The lowest σ level of Li₂⁵⁺ at R = 1.1, by local energies

In atomic units and in the 3D continuum, one electron has h = −∇²/2 − 3/r₁ − 3/r₂, with the two centres fixed 1.1 apart. Bound its lowest energy E.

Final and intermediate bounds are rounded outwards (lower ones down, upper ones up), with their coefficients and those of P rounded in the safe direction. Gaps come from the printed bounds.

1. The united atom. Giving the centres 1/2 and 1/2 of the kinetic energy makes h an average of two atoms of charge 6: E ≥ −6²/2 = −18.

2. Separation. Put ξ = (r₁ + r₂)/1.1, η = (r₂ − r₁)/1.1, x = η² and ψ = (ξ + c)^σ·e^(−pξ)P(x), with σ = 6.6/(2p) − 1. Then hψ/ψ + 2p²/1.1² = (GP/P − f)/(2r₁r₂), where y = 1/(ξ + c),
f = σ[2pc + σ + 1 − 2(p(c² − 1) + cσ)y + (σ − 1)(c² − 1)y²] and GP = (1 − x)(p²P − 2P′ − 4xP″) + 4xP′.
By Barta's inequality, P > 0 and GP ≥ P·max f prove that h is at least −2p²/R², with R the distance between the centres. P comes from the power series, and a polynomial is nonnegative on [0, 1] if its coefficients' running sums are.
At p = 2.35, σ = 6.6/4.7 − 1 ≈ 0.40426, and c = 0.9 gives f ≤ 2.278 + 0.067y + 0.046y² ≤ 2.327 for 0 < y ≤ 1/1.9.
P = 1 + 1.5x has GP − 2.327P = 0.1955 + 8.27075x − 8.28375x², with running sums 0.1955, 8.46625, 0.1825.
So E ≥ −2·2.35²/1.1² = −2209/242 ≥ −9.1281.
At p = 2.196, σ = 6.6/4.392 − 1 ≈ 0.50273, and c = 0.898 gives f ≤ 2.7383 − 0.0264y + 0.0484y² ≤ 2.7383 for 0 < y ≤ 1/1.898.
P = 1 + 1.04x + 0.29x² has GP − 2.7383P = 0.004116 + 0.10506464x + 1.389081x² − 1.39850064x³, with running sums 0.004116, 0.10918064, 1.49826164, 0.099761.
So E ≥ −2·2.196²/1.1² ≥ −7.9710.
At p = 2.179, σ = 6.6/4.358 − 1 ≈ 0.51446, and c = 0.895 gives f ≤ 2.7858 − 0.0276y + 0.0498y² ≤ 2.7858 for 0 < y ≤ 1/1.895.
P = 1 + 0.981x + 0.255x² + 0.031x³ has GP − 2.7858P = 0.000241 + 0.002917421x + 0.012543234x² + 0.152079016x³ − 0.147189271x⁴, with running sums 0.000241, 0.003158421, 0.015701655, 0.167780671, 0.0205914.
So E ≥ −2·2.179²/1.1² ≥ −7.8481.
At p = 2.178, σ = 6.6/4.356 − 1 ≈ 0.51515, and c = 0.8945 gives f ≤ 2.7878 − 0.0262y + 0.0500y² ≤ 2.7880 for 0 < y ≤ 1/1.8945.
P = 1 + 0.977x + 0.252x² + 0.03x³ + 0.002x⁴ has GP − 2.7880P = 0.001684 + 0.005019268x − 0.0017469x² + 0.011262152x³ + 0.005600848x⁴ − 0.009487368x⁵, with running sums 0.001684, 0.006703268, 0.004956368, 0.01621852, 0.021819368, 0.012332.
So E ≥ −2·2.178²/1.1² = −7.8408.

3. A trial state. Take e^(−1.96ξ)Y with Y = 1 + 1.2η². The volume element is (ξ² − η²)dξ dη. So for charges Z₁ and Z₂ and a decay rate w in ξ, ⟨h⟩ = 2⟨w²(ξ² − 1) + (1 − η²)Y′²/Y² − R(Z₁ + Z₂)ξ − R(Z₁ − Z₂)η⟩/(R²⟨ξ² − η²⟩), with separate averages over ξ and η. The weight e^(−3.92ξ) on ξ > 1 gives ⟨ξ⟩ = 123/98 and ⟨ξ²⟩ = 7877/4802. Also
Y² = 1 + 2.4η² + 1.44η⁴ and (1 − η²)Y′² = 5.76η² − 5.76η⁴.
The weight Y² has mean 2.088 on |η| < 1, and gives ⟨η²⟩ = 2675/5481 and ⟨(1 − η²)Y′²/Y²⟩ = 32/87. So
⟨h⟩ ≈ 2(1.96²·0.64036 + 0.367816 − 6.6·1.25510)/(1.1²(1.64036 − 0.488050)), and ⟨h⟩ ≤ −7.8259.

Result: −7.8408 ≤ E ≤ −7.8259. Relative to the trial state's total binding, 7.8259, the gaps are 130% (united atom), 16.6% (P of degree 1), 1.9% (P of degree 2), 0.28% (P of degree 3) and 0.19% (P of degree 4). Numerical separation gives −7.8337 (uncertified), 0.0071 above the lower bound and 0.0078 below the upper. At p = 2.178, the best functions of ξ and η would have max f ≈ 2.78660 and min GP/P ≈ 2.79150 (uncertified), where the proof has 2.7880 for both.
With the centres' own energy 9/1.1, the total lies between 0.3410 and 0.3560, at least 4.841 above the separated limit −9/2.

Second case. One electron has h = −∇²/2 − 3/r₁ − 3/r₂, with the two centres fixed 1.6 apart.

1. The united atom. As in the last case.

2. Separation. Put ξ = (r₁ + r₂)/1.6, η = (r₂ − r₁)/1.6, x = η² and ψ = (ξ + c)^σ·e^(−pξ)P(x), with σ = 9.6/(2p) − 1. Then hψ/ψ + 2p²/1.6² = (GP/P − f)/(2r₁r₂), where y = 1/(ξ + c),
f = σ[2pc + σ + 1 − 2(p(c² − 1) + cσ)y + (σ − 1)(c² − 1)y²] and GP = (1 − x)(p²P − 2P′ − 4xP″) + 4xP′.
At p = 3.7, σ = 9.6/7.4 − 1 ≈ 0.29730, and c = 1 gives f ≤ 2.59 − 0.17y ≤ 2.59 for 0 < y ≤ 1/2.
P = 1 + 5.5x has GP − 2.59P = 0.1 + 80.36x − 75.295x², with running sums 0.1, 80.46, 5.165.
So E ≥ −2·3.7²/1.6² = −1369/128 ≥ −10.6954.
At p = 2.99, σ = 9.6/5.98 − 1 ≈ 0.60535, and c = 0.9 gives f ≤ 4.230 + 0.029y + 0.046y² ≤ 4.259 for 0 < y ≤ 1/1.9.
P = 1 + 2.3x + 1.3x² has GP − 4.259P = 0.0811 + 0.02643x + 11.5232x² − 11.62213x³, with running sums 0.0811, 0.10753, 11.63073, 0.0086.
So E ≥ −2·2.99²/1.6² ≥ −6.9845.
At p = 2.924, σ = 9.6/5.848 − 1 ≈ 0.64159, and c = 0.899 gives f ≤ 4.4263 − 0.0204y + 0.0442y² ≤ 4.4279 for 0 < y ≤ 1/1.899.
P = 1 + 2.06x + 1.02x² + 0.23x³ has GP − 4.4279P = 0.001876 + 0.06128856x + 0.09177496x² + 1.88725996x³ − 1.96644848x⁴, with running sums 0.001876, 0.06316456, 0.15493952, 2.04219948, 0.075751.
So E ≥ −2·2.924²/1.6² ≥ −6.6796.
At p = 2.914, σ = 9.6/5.828 − 1 ≈ 0.64722, and c = 0.898 gives f ≤ 4.4534 − 0.0220y + 0.0443y² ≤ 4.4542 for 0 < y ≤ 1/1.898.
P = 1 + 2.018x + 0.98x² + 0.214x³ + 0.027x⁴ has GP − 4.4542P = 0.001196 + 0.003665528x + 0.000814952x² + 0.018391864x³ + 0.235845548x⁴ − 0.229267692x⁵, with running sums 0.001196, 0.004861528, 0.00567648, 0.024068344, 0.259913892, 0.0306462.
So E ≥ −2·2.914²/1.6² ≥ −6.6340.

3. A trial state. Take e^(−2.6ξ)Y with Y = 1 + 2η² + 1.2η⁴. The weight e^(−5.2ξ) on ξ > 1 gives ⟨ξ⟩ = 31/26 and ⟨ξ²⟩ = 493/338. Also
Y² = 1 + 4η² + 6.4η⁴ + 4.8η⁶ + 1.44η⁸ and (1 − η²)Y′² = 16η² + 22.4η⁴ − 15.36η⁶ − 23.04η⁸.
The weight Y² has mean 2341/525 on |η| < 1, and gives ⟨η²⟩ = 15661/25751 and ⟨(1 − η²)Y′²/Y²⟩ = 2656/2341. So
⟨h⟩ ≈ 2(2.6²·0.45858 + 1.13456 − 9.6·1.19231)/(1.6²(1.45858 − 0.608171)), and ⟨h⟩ ≤ −6.6251.

Result: −6.6340 ≤ E ≤ −6.6251. Relative to the trial state's total binding, 6.6251, the gaps are 172% (united atom), 61.4% (P of degree 1), 5.4% (P of degree 2), 0.82% (P of degree 3) and 0.13% (P of degree 4). Numerical separation gives −6.6264 (uncertified). At p = 2.914, the best functions of ξ and η would have max f ≈ 4.45306 and min GP/P ≈ 4.46122 (uncertified), where the proof has 4.4542 for both.
With the centres' own energy 9/1.6, the total lies between −1.009 and −1.0001, at least 3.491 above the separated limit −9/2.

Third case. One electron has h = −∇²/2 − 3/r₁ − 3/r₂, with the two centres fixed 2.4 apart.

1. The united atom. As in the last case.

2. Separation. Put ξ = (r₁ + r₂)/2.4, η = (r₂ − r₁)/2.4, x = η² and ψ = (ξ + c)^σ·e^(−pξ)P(x), with σ = 14.4/(2p) − 1. Then hψ/ψ + 2p²/2.4² = (GP/P − f)/(2r₁r₂), where y = 1/(ξ + c),
f = σ[2pc + σ + 1 − 2(p(c² − 1) + cσ)y + (σ − 1)(c² − 1)y²] and GP = (1 − x)(p²P − 2P′ − 4xP″) + 4xP′.
At p = 4.6, σ = 14.4/9.2 − 1 ≈ 0.56522, and c = 0.9 gives f ≤ 5.57 + 0.42y + 0.05y² ≤ 5.81 for 0 < y ≤ 1/1.9.
P = 1 + 7.6x + 11x² has GP − 5.81P = 0.15 + 9.1x + 228.034x² − 232.76x³, with running sums 0.15, 9.25, 237.284, 4.524.
So E ≥ −2·4.6²/2.4² = −529/72 ≥ −7.3473.
At p = 4.19, σ = 14.4/8.38 − 1 ≈ 0.71838, and c = 0.9 gives f ≤ 6.653 + 0.215y + 0.039y² ≤ 6.777 for 0 < y ≤ 1/1.9.
P = 1 + 5.3x + 5.9x² + 2.9x³ has GP − 6.777P = 0.1791 + 0.57313x + 1.54936x² + 49.4784x³ − 50.91269x⁴, with running sums 0.1791, 0.75223, 2.30159, 51.77999, 0.8673.
So E ≥ −2·4.19²/2.4² ≥ −6.0959.
At p = 4.101, σ = 14.4/8.202 − 1 ≈ 0.75567, and c = 0.913 gives f ≤ 6.9855 − 0.0111y + 0.0308y² ≤ 6.9882 for 0 < y ≤ 1/1.913.
P = 1 + 4.91x + 5.07x² + 2.29x³ + 0.59x⁴ has GP − 6.9882P = 0.010001 + 0.06710391x − 0.03926184x² + 0.38242322x³ + 9.7660203x⁴ − 9.92273859x⁵, with running sums 0.010001, 0.07710491, 0.03784307, 0.42026629, 10.18628659, 0.263548.
So E ≥ −2·4.101²/2.4² ≥ −5.8397.

3. A trial state. Take e^(−3.7ξ)Y with Y = 1 + 3η² + 8η⁴. The weight e^(−7.4ξ) on ξ > 1 gives ⟨ξ⟩ = 42/37 and ⟨ξ²⟩ = 1789/1369. Also
Y² = 1 + 6η² + 25η⁴ + 48η⁶ + 64η⁸ and (1 − η²)Y′² = 36η² + 348η⁴ + 640η⁶ − 1024η⁸.
The weight Y² has mean 1384/63 on |η| < 1, and gives ⟨η²⟩ = 7041/9515 and ⟨(1 − η²)Y′²/Y²⟩ = 2333/865. So
⟨h⟩ ≈ 2(3.7²·0.306793 + 2.697110 − 14.4·1.135135)/(2.4²(1.306793 − 0.7399895)), and ⟨h⟩ ≤ −5.7883.

Result: −5.8397 ≤ E ≤ −5.7883. Relative to the trial state's total binding, 5.7883, the gaps are 211% (united atom), 26.9% (P of degree 2), 5.3% (P of degree 3) and 0.89% (P of degree 4). Numerical separation gives −5.7931 (uncertified). At p = 4.101, the best functions of ξ and η would have max f ≈ 6.98742 and min GP/P ≈ 7.06250 (uncertified), where the proof has 6.9882 for both.
With the centres' own energy 9/2.4, the total lies between −2.0897 and −2.0383, at least 2.4103 above the separated limit −9/2.